Testing a 2-RDM bound against second-order perturbation theory: 10 electrons in 7 orbitals of dinitrogen trioxide with its O1–N2–N3–O4 dihedral at 120°

Dinitrogen trioxide (N₂O₃, SMILES O=N[N+](=O)[O-], with its heavy atoms numbered from the left), turned about its N2–N3 bond so that the dihedral O1–N2–N3–O4 is 120° (from 180°). Bond lengths in Å: N2–N3 1.65; N3–O4, N3–O5 1.18. We keep 10 electrons in 7 localized RHF/6-31G orbitals, and freeze the other 28. Filled in the mean field: 1 = s(O5), 2 = σ(N2–N3), 3 = π(N3–O5), 4 = π(N3–O4), 5 = p(O5). Empty: 6 = π*(O4–N3–O5), 7 = σ*(N2–N3).

H = Σ h_pq E_pq + ½ Σ (pq|rs)(E_pq E_rs − δ_qr E_ps), where E_pq = a_p†a_q + b_p†b_q, and a and b annihilate up and down electrons. Our bounds are for this finite model, defined by these rounded integrals, with h_pq = h_qp, (pq|rs) = (qp|rs) = (rs|pq) and all others zero. Repulsion integrals under 10 were replaced by their mean field. All energies are in millihartree.
h11 = −5438, h22 = −4349, h33 = −4955, h44 = −3705, h55 = −5065, h66 = −4161, h77 = −3387, h12 = 11, h13 = −1, h14 = −1, h15 = 29, h17 = 16, h23 = −2, h24 = −3, h25 = 243, h27 = 616, h34 = −164, h35 = −2, h36 = −396, h37 = −21, h45 = −2, h46 = 557, h57 = 313, h67 = −8
(11|11) = 865, (11|22) = 287, (11|33) = 624, (11|44) = 256, (11|55) = 724, (11|66) = 435, (11|77) = 284, (22|22) = 701, (22|33) = 376, (22|44) = 375, (22|55) = 330, (22|66) = 453, (22|77) = 597, (33|33) = 611, (33|44) = 334, (33|55) = 600, (33|66) = 492, (33|77) = 342, (44|44) = 611, (44|55) = 283, (44|66) = 494, (44|77) = 340, (55|55) = 746, (55|66) = 441, (55|77) = 320, (66|66) = 553, (66|77) = 399, (77|77) = 581
(13|13) = 89, (15|15) = 123, (16|16) = 43, (17|17) = 10, (23|23) = 13, (24|24) = 13, (26|26) = 29, (27|27) = 175, (34|34) = 33, (35|35) = 28, (36|36) = 145, (46|46) = 146, (56|56) = 11, (57|57) = 32, (67|67) = 16
(11|17) = −24, (11|25) = −19, (11|27) = −49, (11|34) = −37, (11|36) = 195, (11|37) = 11, (11|46) = −88, (11|57) = −101, (22|12) = −10, (22|15) = −14, (22|17) = 17, (22|27) = −72, (22|34) = 64, (22|36) = −93, (22|46) = −95, (22|57) = 49, (33|25) = −26, (33|27) = −84, (33|36) = 102, (33|46) = −99, (33|57) = −56, (44|25) = −11, (44|27) = −86, (44|36) = −101, (44|46) = 100, (55|17) = −13, (55|25) = −25, (55|27) = −53, (55|34) = −20, (55|36) = 150, (55|46) = −85, (55|57) = −93, (66|25) = −23, (66|27) = −124, (66|34) = 29, (66|36) = −43, (66|46) = −42, (66|57) = −14, (77|17) = 13, (77|25) = 10, (77|27) = 10, (77|34) = 44, (77|36) = −63, (77|46) = −66, (77|57) = 50
(13|14) = −18, (13|16) = 60, (14|16) = −14, (15|17) = −30, (23|24) = 13, (23|26) = −19, (23|67) = 13, (24|26) = −19, (24|67) = 13, (25|27) = 32, (25|46) = 10, (26|37) = 11, (26|47) = 12, (26|67) = −20, (27|34) = −28, (27|36) = 42, (27|46) = 42, (27|57) = 18, (34|36) = −46, (34|46) = −48, (34|57) = 14, (35|56) = 16, (36|57) = −46

To see why a bound on the energy E of the lowest singlet is loose, we weaken the correlation. Let F = Σ ε_p n_p, where ε is the diagonal of the Fock matrix, and replace H by F + λ(H − F). Does the bound get the energy right to second order in λ, and which conditions make it do so? The variational 2-RDM (two-electron reduced density matrix) lower bound, or bootstrap, is a semidefinite program. Its unknowns are the one- and two-body moments (expectation values), and it minimizes ⟨H⟩ under conditions that the true state meets. The moments that it finds, the minimizer, need not be those of any state. They can be taken real, and averaged over spin rotations. We start with the sum rules ⟨N⟩ = 10, ⟨E_pq N⟩ = 10⟨E_pq⟩ and ⟨S²⟩ = 0, and with ⟨O†O⟩ ≥ 0 for every O that removes two electrons (the P condition), adds two (Q) or moves one (G). At each step we try further conditions, shortlist them by their results, and from that list keep the cheapest that gains at least nine tenths as much as the best, as λ → 0 when we aim at weak coupling and otherwise at λ = 1. But if we aim at weak coupling and some get the second order right, we keep the cheapest of those.

For orbital 1, say, α1 = a1†a1, β1 = b1†b1, α1′ = 1 − α1, n1 = E11, m1 = 2 − n1, S1 is its spin, and z1, s1 and d1 project on zero, single and double occupation. A configuration lists the number of electrons in each orbital. The upper bound comes from a trial state, here the lowest singlet eigenvector, at −27415.102. Its main configurations, with their weights rounded down, are 2222200 91.7%, 2220220 2.2%, 2202220 1.9%, 2022202 1.3%, 2212111 0.63%, 2211220 0.43%. Numbers are computed in floating point unless they are called proved. Proved bounds are rounded outwards. Unproved energies and gains can be off by 1 in their last digit, as we round them so that they add up. Working uses the printed numbers, an expectation value given without working uses the unrounded moments, and a 0 may be a small number rounded.

The ε_p = h_pp + Σ_i [2(pp|ii) − (pi|pi)], summed over filled i, are −1003, −938, −639, −644, −596, 95 and 162. The mean-field determinant has ⟨H⟩ = −27332.
Second-order perturbation theory lowers the energy by λ² times the sum over excitations of a squared matrix element divided by the rise in F. That is 146²/1478 ≈ 14.42 for 44→66, 145²/1468 ≈ 14.32 for 33→66, 175²/2200 ≈ 13.92 for 22→77, 4·46²/1492 ≈ 5.67 for 35→67, 4(11² − 11·42 + 42²)/1834 ≈ 3.10 for 23→67, 4(12² − 12·42 + 42²)/1839 ≈ 3.05 for 24→67, 43²/2196 ≈ 0.84 for 11→66, 32²/1516 ≈ 0.68 for 55→77 and 0.91 for the rest, which add up to 56.91.

At λ = 1, ½ and ¼, the lowest singlet's energy less the determinant's, divided by λ², is −83.102, −65.689 and −60.689. The gaps that P, Q and G leave, divided by λ², are 4.503, 2.304 and 1.854. Their limit as λ → 0 comes from another semidefinite program, for the first- and second-order changes in the moments, and is 1.636. It isn't zero, so P, Q and G get even the second-order energy wrong.

Step 1. We aim at weak coupling, and look at λ = ¼, with the lowest eigenvector there as the trial state. We show a few of the moments, rounded, in units of 10⁻⁵. We mostly pick ones that differ a lot from the trial state's, or that a test below depends on.
moment | meaning | trial state | minimizer
z2 | σ(N2–N3) empty | 48 | 54
m2n6 | holes in σ(N2–N3) times electrons in π*(O4–N3–O5) | 27 | 61
n6n7 | electrons in π*(O4–N3–O5) times electrons in σ*(N2–N3) | 47 | 87
S2·S6 | spin correlation of σ(N2–N3) and π*(O4–N3–O5) | 4 | 10
E63² | a pair from π(N3–O5) to π*(O4–N3–O5) | −5282 | −5396
E72² | a pair from σ(N2–N3) to σ*(N2–N3) | −4332 | −4485
E32E76 | electrons from σ(N2–N3) to π(N3–O5) and from π*(O4–N3–O5) to σ*(N2–N3) | −66 | −97
Against the trial state, the minimizer changes the terms of H that move no electrons by +0.123. Among the others, it saves most on moving a pair from σ(N2–N3) to σ*(N2–N3) (−0.067), then a pair from π(N3–O5) to π*(O4–N3–O5) (−0.041), then a pair from π(N3–O4) to π*(O4–N3–O5) (−0.037).
With K = n6 + n7 electrons excited, ⟨K(K − 1)⟩/⟨K⟩ would be 1 for double excitations alone. It is 1.00 in the trial state and 1.19 in the minimizer, whose excitations come in larger bunches.

To leading order, a double excitation's probability is the square of its amplitude, the moment that moves two electrons from given filled to given empty spin orbitals. So the sum of those squares, divided by half the number of excited electrons, should be at most 1 to that order. It is 0.995 in the trial state and 1.041 in the minimizer, which gets more amplitude than it pays for in excited electrons.

To find the numbered tests, we scan thousands of simple inequalities at the minimizer, and pick a few that it breaks, favouring short ones with a large estimated gain.

(1) The spin of π*(O4–N3–O5) can couple to σ(N2–N3) only while that holds one electron, and S2·S6 is −¾ in a singlet and ¼ in a triplet. So S2·S6 ≤ ¼ s2.
⟨¼ s2 − S2·S6⟩ = ¼(15) − 10 = −6.25, which is impossible. The trial state gives 1.5.

Erdahl's T2 condition is ⟨O†O + OO†⟩ ≥ 0 for any sum O of products of a creator followed by two annihilators. The three-body terms cancel.
(2) This tests the amplitude for moving two electrons from σ(N2–N3) and π*(O4–N3–O5) to π(N3–O5) and σ*(N2–N3) with the T2 operators u = b2†a2a7, v = b3†a2a6 and w = b4†a2a6, writing (u,v) for ⟨u†v + vu†⟩.
(u,u) = ⟨α2β2′α7 + α2′β2α7′⟩ = ⟨α2′ − α2′β2′ − α2′α7 + β2′α7⟩ = 62 − 54 − 62 + 54 = 0
(v,v) = ⟨α2β3′α6 + α2′β3α6′⟩ = ⟨α2′ − α2′β3′ − α2′α6 + β3′α6⟩ = 62 − 7 − 12 + 75 = 118
(w,w) = ⟨α2β4′α6 + α2′β4α6′⟩ = ⟨α2′ − α2′β4′ − α2′α6 + β4′α6⟩ = 62 − 9 − 12 + 76 = 117
(u,v) = ⟨−a7†b3†b2a6⟩ = 19
(u,w) = ⟨−a7†b4†b2a6⟩ = 18
(v,w) = ⟨b4†b3α2′ − b4†b3α6⟩ = −7 − 3 = −10
For O = 7u − v − w, (O,O) = 49(0) + 118 + 117 − 14(19) − 14(18) + 2(−10) = −303, which is impossible. The trial state gives 100.

T1 is like T2, but for products of three annihilators. T2′ extends T2 by letting each of its two squares add its own single annihilators, on any of the same orbitals, to O. Braces limit O to some orbitals. Three sets in braces give the orbitals for each of O's three factors. Doublet or quartet limits O to that spin. We can ask that a few orbitals have a positive reduced density matrix, with only the electron numbers and spins that the other orbitals can complete. Its higher moments are new unknowns, shared with any other condition on those orbitals.
A condition's cost is its number of Lagrange multipliers: one for an equation or inequality, and r(r + 1)/2 for each spin block with r rows, which makes 3724 for P, Q and G.
Several candidates are chosen in advance, with each factor on all the filled or all the empty orbitals. They include two blocks of T2′ that we already expect, together, to get the second order right. To search for good orbitals for another condition, we estimate the gains of many choices at the λ that we look at, solve with up to three of the most promising, and list the best at that λ. Other candidates may just take the orbitals of a numbered test. In all we solve with 16 conditions, and list 13.
condition | cost | gap/λ² at 1 | at ½ | at ¼ | as λ → 0
(2) with any coefficients | 6 | 4.426 | 1.813 | 1.270 | 0.998
density matrix of {2,6} | 15 | 4.397 | 2.129 | 1.657 | 1.435
T1 on {1,2,3,4,5}{6,7}{6,7} | 225 | 4.454 | 2.299 | 1.790 | 1.558
T2′ on {1,2,3,4,5}†{6,7}{6,7} | 610 | 3.693 | 1.071 | 0.436 | 0.026
doublet T1 on {2,5,7}{2,5,7}{3,4,5,6,7} | 630 | 4.273 | 1.980 | 1.313 | 1.048
T1 on {2,5,7}{2,5,7}{3,4,5,6,7} | 685 | 4.273 | 1.980 | 1.313 | 1.048
T2′ on {2,3,4}†{2,5}{6,7} | 744 | 3.993 | 1.186 | 0.719 | 0.598
T1 on {2,3,4,6,7} | 875 | 3.946 | 1.897 | 1.508 | 1.354
T2 on {6,7}†{1,2,3,4,5}{1,2,3,4,5} | 1485 | 4.503 | 2.304 | 1.854 | 1.636
T2′ on {6,7}†{1,2,3,4,5}{1,2,3,4,5} | 2290 | 4.457 | 1.824 | 0.948 | 0.272
T2′ on {1,2,3,4,5}†{6,7}{6,7} plus T2′ on {6,7}†{1,2,3,4,5}{1,2,3,4,5} | 2900 | 3.693 | 1.068 | 0.427 | 0.000
T2 on {1,2,3,4,5}†{1,2,3,4,5}{6,7} | 6325 | 3.453 | 0.902 | 0.354 | 0.095
doublet T1 | 6328 | 3.080 | 0.935 | 0.533 | 0.427
The cheapest that gets the second order right, to these digits, is T2′ on {1,2,3,4,5}†{6,7}{6,7} plus T2′ on {6,7}†{1,2,3,4,5}{1,2,3,4,5}. We keep T2′ on {1,2,3,4,5}†{6,7}{6,7} plus T2′ on {6,7}†{1,2,3,4,5}{1,2,3,4,5}.

Step 2. We aim at full strength, and look at λ = 1. The unit is now 10⁻⁴.
moment | meaning | trial state | minimizer
m2n7 | holes in σ(N2–N3) times electrons in σ*(N2–N3) | 697 | 783
m4n6 | holes in π(N3–O4) times electrons in π*(O4–N3–O5) | 1069 | 1140
m4n7 | holes in π(N3–O4) times electrons in σ*(N2–N3) | 61 | 417
n6n7 | electrons in π*(O4–N3–O5) times electrons in σ*(N2–N3) | 192 | 678
E63E75 | electrons from π(N3–O5) to π*(O4–N3–O5) and from p(O5) to σ*(N2–N3) | 1498 | 1651
Against the trial state, the minimizer changes the terms of H that move no electrons by +6.71. Among the others, it saves most on moving two electrons from π(N3–O5) and p(O5) to π*(O4–N3–O5) and σ*(N2–N3) (−1.41), then a pair from π(N3–O4) to π*(O4–N3–O5) (−1.28), then two electrons from σ(N2–N3) and π(N3–O4) to π*(O4–N3–O5) and σ*(N2–N3) (−1.07).
⟨K(K − 1)⟩/⟨K⟩ is 1.54, against 1.06 in the trial state.

(3) X = n7 − m2, the electrons in σ(N2–N3) and σ*(N2–N3) less 2, takes integer values, so X² ≥ X.
⟨X⟩ = ⟨n7 − m2⟩ = 605 − 415 = 190
⟨X²⟩ = ⟨m2 + n7 + 2 z2 + 2 d7 − 2 m2n7⟩ = 415 + 605 + 2(164) + 2(196) − 2(783) = 174
⟨½X(X − 1)⟩ = ½(174) − ½(190) = −8, which is impossible. The trial state gives 15.6.

(4) X = α6 + β6 − α1′ − β3′ − β4′ takes integer values, so X(X − 1) ≥ 0.
⟨½X(X − 1)⟩ = ⟨α1′ + β3′ + β4′ + α1′β3′ + α1′β4′ − α1′α6 − α1′β6 + β3′β4′ − β3′α6 − β3′β6 − β4′α6 − β4′β6 + α6β6⟩ = 2 + 303 + 295 + 0 + 0 − 2 − 2 + 14 − 254 − 302 − 276 − 294 + 504 = −12, which is impossible. The trial state gives 2.7.

We solve with 14 conditions, and list 8.
condition | cost | gap/λ² at 1 | at ½ | at ¼ | as λ → 0
density matrix of {2,7} | 15 | 3.679 | 1.068 | 0.427 | 0.000
density matrix of {1,3,4,6} | 507 | 3.464 | 1.020 | 0.413 | 0.000
T1 on {2,3,4,6,7} | 875 | 3.282 | 0.962 | 0.386 | 0.000
T2 on {6,7}†{1,2,3,4,5}{6,7} | 1030 | 3.692 | 1.060 | 0.426 | 0.000
T2 on {2,3,4,5,6}†{2,5,7}{2,5,7} | 1155 | 2.811 | 0.728 | 0.303 | 0.000
T1 on {1,2,3,4,5}{1,2,3,4,5}{6,7} | 1485 | 3.693 | 1.068 | 0.427 | 0.000
T1 on {3,4,7}{2,3,4,6}{2,3,5,6} | 1621 | 3.275 | 0.924 | 0.387 | 0.000
T2 on {1,2,3,4,5}†{1,2,3,4,5}{6,7} | 6325 | 3.274 | 0.720 | 0.245 | 0.000
We keep T2 on {2,3,4,5,6}†{2,5,7}{2,5,7}.

Step 3. We aim at full strength, and look at λ = 1.
moment | meaning | trial state | minimizer
m2n6 | holes in σ(N2–N3) times electrons in π*(O4–N3–O5) | 106 | 290
m4n7 | holes in π(N3–O4) times electrons in σ*(N2–N3) | 61 | 245
n6n7 | electrons in π*(O4–N3–O5) times electrons in σ*(N2–N3) | 192 | 473
E63 | an electron from π(N3–O5) to π*(O4–N3–O5) | −425 | −413
E64² | a pair from π(N3–O4) to π*(O4–N3–O5) | −2921 | −3008
Against the trial state, the minimizer changes the terms of H that move no electrons by +6.56. Among the others, it saves most on moving a pair from π(N3–O4) to π*(O4–N3–O5) (−1.26), then an electron from π(N3–O5) to π*(O4–N3–O5) (−1.18), then two electrons from π(N3–O5) and p(O5) to π*(O4–N3–O5) and σ*(N2–N3) (−1.01).
⟨K(K − 1)⟩/⟨K⟩ is 1.33, against 1.06 in the trial state.

We solve with 9 conditions, and list 5.
condition | cost | gap/λ² at 1 | at ½ | at ¼ | as λ → 0
T1 on {1,2,3,4,5}{6,7}{6,7} | 225 | 2.811 | 0.728 | 0.303 | 0.000
T2′ on {2,6,7} | 606 | 2.732 | 0.724 | 0.302 | 0.000
quartet T2 on {2,3,5,6,7} | 1275 | 2.077 | 0.516 | 0.208 | 0.000
doublet T1 on {3,4,5,7}{2,3,4,6,7}{2,4,5,6,7} | 2346 | 2.304 | 0.645 | 0.269 | 0.000
T2 on {1,2,3,4,5}†{1,2,3,4,5}{6,7} | 6325 | 2.542 | 0.579 | 0.227 | 0.000
We keep quartet T2 on {2,3,5,6,7}.

Step 4. We aim at full strength, and look at λ = 1.
moment | meaning | trial state | minimizer
m2n6 | holes in σ(N2–N3) times electrons in π*(O4–N3–O5) | 106 | 243
m4n7 | holes in π(N3–O4) times electrons in σ*(N2–N3) | 61 | 234
n6n7 | electrons in π*(O4–N3–O5) times electrons in σ*(N2–N3) | 192 | 422
E63 | an electron from π(N3–O5) to π*(O4–N3–O5) | −425 | −422
E64² | a pair from π(N3–O4) to π*(O4–N3–O5) | −2921 | −2991
Against the trial state, the minimizer changes the terms of H that move no electrons by +4.84. Among the others, it saves most on moving a pair from π(N3–O4) to π*(O4–N3–O5) (−1.02), then an electron from π(N3–O5) to π*(O4–N3–O5) (−0.82), then two electrons from σ(N2–N3) and π(N3–O4) to π*(O4–N3–O5) and σ*(N2–N3) (−0.76).
⟨K(K − 1)⟩/⟨K⟩ is 1.28, against 1.06 in the trial state.

We solve with 5 conditions, and list 4.
condition | cost | gap/λ² at 1 | at ½ | at ¼ | as λ → 0
density matrices of {2,3,4,6} and {3,4,6,7} | 1014 | 1.647 | 0.412 | 0.171 | 0.000
T1 on {2,3,4,6}{2,4,5,6,7}{3,4,5,6,7} | 2556 | 1.848 | 0.488 | 0.184 | 0.000
T2 on {2,3,4,6}†{3,6,7}{2,3,4,6,7} | 4236 | 1.501 | 0.347 | 0.144 | 0.000
T2 on {1,2,3,4,5}†{1,2,3,4,5}{6,7} | 6325 | 1.889 | 0.450 | 0.165 | 0.000
We keep T2 on {2,3,4,6}†{3,6,7}{2,3,4,6,7}.

At λ = 1 the gap is now 1.501, and the error in the second-order energy has gone from 1.636 to 0.000. Leaving out each addition in turn would lose 0.008, 0.125, 0.490 and 0.576 at λ = 1. For comparison, P, Q and G would leave 3.080 with all of T1 at a cost of 6958, or 0.120 with all of T2′ at a cost of 74781.

For the conditions that we kept, the Lagrange multipliers write H as a constant plus terms with nonnegative expectation values (a sum-of-squares certificate, too long to print). Rounding them and the trial state, checking in exact arithmetic and rounding the result outwards proves −27416.603 ≤ E ≤ −27415.101.
Evaluating the certificate in the trial state shows where the remaining gap is, rounded so as to add up: 0.029 in P, 0.226 in Q, 0.563 in G, 0.052 in T2′ on {1,2,3,4,5}†{6,7}{6,7} plus T2′ on {6,7}†{1,2,3,4,5}{1,2,3,4,5}, 0.167 in T2 on {2,3,4,5,6}†{2,5,7}{2,5,7}, 0.260 in quartet T2 on {2,3,5,6,7} and 0.204 in T2 on {2,3,4,6}†{3,6,7}{2,3,4,6,7}.